26 free fermions in a floor plan of nine rectangles

A · B ·
C D E F
G H I ·

The lettered columns are 1, 2, 1 and 1 wide, and the rows, from the top, 3, 3 and 1 high. Spinless fermions fill the lowest 26 levels λₙ of the continuum −∇² in their union, which has hard walls. Bound each level and the total energy. Which particle numbers close a shell?

Bounds, including those on the gaps between levels, are rounded outwards (lower ones down, upper ones up). Gaps and percentages come from the printed bounds.

With area 25, the Li–Yau bound on the sum is 2π×26²/25 ≥ 169.8. Cutting the region into rectangles, and freeing each side that isn't entirely wall, lowers every level. A rectangle's levels are π² times the sum of (half-waves/length)² along x and y:

piece | size | hard on | levels/π²
A, B | 1×3 | left, right, top | 1 + (1/6)² = 37/36; 1 + (1/2)² = 5/4; too high: 1 + (5/6)² = 61/36
CDEGHI | 4×4 | left, bottom | (1/8)² + (1/8)² = 1/32; (1/8)² + (3/8)² = 5/32; (3/8)² + (1/8)² = 5/32; (3/8)² + (3/8)² = 9/32; (1/8)² + (5/8)² = 13/32; (5/8)² + (1/8)² = 13/32; (3/8)² + (5/8)² = 17/32; (5/8)² + (3/8)² = 17/32; (1/8)² + (7/8)² = 25/32; (5/8)² + (5/8)² = 25/32; (7/8)² + (1/8)² = 25/32; (3/8)² + (7/8)² = 29/32; (7/8)² + (3/8)² = 29/32; (5/8)² + (7/8)² = 37/32; (7/8)² + (5/8)² = 37/32; (1/8)² + (9/8)² = 41/32; (9/8)² + (1/8)² = 41/32; (3/8)² + (9/8)² = 45/32; (9/8)² + (3/8)² = 45/32; too high: (7/8)² + (7/8)² = 49/32
F | 1×3 | right, bottom, top | (1/2)² + (1/3)² = 13/36; (1/2)² + (2/3)² = 25/36; (1/2)² + 1 = 5/4; too high: (1/2)² + (4/3)² = 73/36

Hard partitions raise every level:

piece | size | levels/π²
A, B, F | 1×3 | 1 + (1/3)² = 10/9; 1 + (2/3)² = 13/9; 1 + 1 = 2; too high: 1 + (4/3)² = 25/9
CDEGHI | 4×4 | (1/4)² + (1/4)² = 1/8; (1/4)² + (1/2)² = 5/16; (1/2)² + (1/4)² = 5/16; (1/2)² + (1/2)² = 1/2; (1/4)² + (3/4)² = 5/8; (3/4)² + (1/4)² = 5/8; (1/2)² + (3/4)² = 13/16; (3/4)² + (1/2)² = 13/16; (1/4)² + 1 = 17/16; 1 + (1/4)² = 17/16; (3/4)² + (3/4)² = 9/8; (1/2)² + 1 = 5/4; 1 + (1/2)² = 5/4; (3/4)² + 1 = 25/16; 1 + (3/4)² = 25/16; (1/4)² + (5/4)² = 13/8; (5/4)² + (1/4)² = 13/8; (1/2)² + (5/4)² = 29/16; (5/4)² + (1/2)² = 29/16; 1 + 1 = 2; too high: (3/4)² + (5/4)² = 17/8

Crouzeix–Raviart levels μₙ on triangles of diameter at most h give 1/λₙ ≤ 1/μₙ + (0.1893h)² (Liu). This proves λ₂₉ ≥ 19.1, which lets the Lehmann–Goerisch method turn 28 piecewise polynomial Ritz functions into lower bounds. Level by level, there are four lower bounds and two upper ones:

n | ≥ cut | ≥ enclosing 5×7 box | ≥ Liu | ≥ Lehmann | ≤ Ritz | ≤ partitioned
1 | 0.30 | 0.59 | 1.05 | 1.05824 | 1.05825 | 1.24
2 | 1.54 | 1.20 | 2.28 | 2.29252 | 2.29253 | 3.09
3 | 1.54 | 1.78 | 2.94 | 2.95666 | 2.95667 | 3.09
4 | 2.77 | 2.20 | 4.04 | 4.07013 | 4.07015 | 4.94
5 | 3.56 | 2.38 | 4.58 | 4.61698 | 4.61700 | 6.17
6 | 4.00 | 3.39 | 5.71 | 5.75856 | 5.75859 | 6.17
7 | 4.00 | 3.61 | 6.44 | 6.49391 | 6.49392 | 8.02
8 | 5.24 | 3.75 | 6.90 | 6.95895 | 6.95897 | 8.02
9 | 5.24 | 4.35 | 7.54 | 7.62744 | 7.62747 | 10.49
10 | 6.85 | 4.80 | 8.89 | 8.97556 | 8.97558 | 10.49
11 | 7.71 | 5.36 | 9.18 | 9.31763 | 9.31771 | 10.97
12 | 7.71 | 5.43 | 10.05 | 10.17147 | 10.17151 | 10.97
13 | 7.71 | 6.51 | 10.50 | 10.61866 | 10.61870 | 10.97
14 | 8.94 | 6.61 | 10.60 | 10.72364 | 10.72367 | 11.11
15 | 8.94 | 6.77 | 10.91 | 11.03327 | 11.03330 | 12.34
16 | 10.14 | 7.12 | 11.13 | 11.26685 | 11.26690 | 12.34
17 | 10.14 | 7.64 | 12.00 | 12.14572 | 12.14584 | 14.26
18 | 11.41 | 8.12 | 12.52 | 12.69000 | 12.69010 | 14.26
19 | 11.41 | 8.58 | 13.16 | 13.32701 | 13.32711 | 14.26
20 | 12.33 | 8.83 | 13.49 | 13.67234 | 13.67247 | 15.43
21 | 12.33 | 9.53 | 14.69 | 14.90216 | 14.90236 | 15.43
22 | 12.33 | 10.07 | 14.81 | 15.04900 | 15.04930 | 16.04
23 | 12.64 | 10.26 | 15.19 | 15.43084 | 15.43130 | 16.04
24 | 12.64 | 10.67 | 15.66 | 15.90468 | 15.90529 | 17.89
25 | 13.87 | 10.80 | 15.93 | 16.20267 | 16.20336 | 17.89
26 | 13.87 | 11.35 | 16.74 | 17.03819 | 17.03986 | 19.74

Below, bracketing sums the cut and partitioned columns, and the finer Liu row and the last row sum theirs. The other rows are separate runs. Rows with a polynomial degree use Lehmann–Goerisch and Ritz, on meshes that are plain or graded towards the re-entrant corners. Liu's totals are compared with the last upper bound.

method | size | total ≥ | total ≤ | gap/upper | time
bracketing | 4 and 4 pieces | 209 | 292 | 28% | –
Liu, h = 0.56 | 732 edges | 218.3 | – | 16% | 0.2 s
Liu, h = 0.14 | 12144 edges | 256.9 | – | 1.3% | 4.6 s
degree 2 | 221 functions | no bound, as Ritz value 28 is 20.16 | 273.6 | – | 30 ms
degree 3 | 523 functions | 255.0 | 261.4 | 2.4% | 0.1 s
degree 3, graded | 1021 functions | 257.8 | 260.9 | 1.2% | 0.1 s
degree 5, graded | 4331 functions | 260.3030 | 260.3080 | 0.0019% | 0.8 s

With λ₂₇ ≥ 17.63790, the lower bounds' mean spacing is 0.638. The widest proved gaps follow nine particles (at least 1.34, or 2.1 spacings), one particle (at least 1.23, or 1.9 spacings) and 20 particles (at least 1.22, or 1.9 spacings). Even the narrowest, after 13 particles, is at least 0.10, so all 26 levels are simple.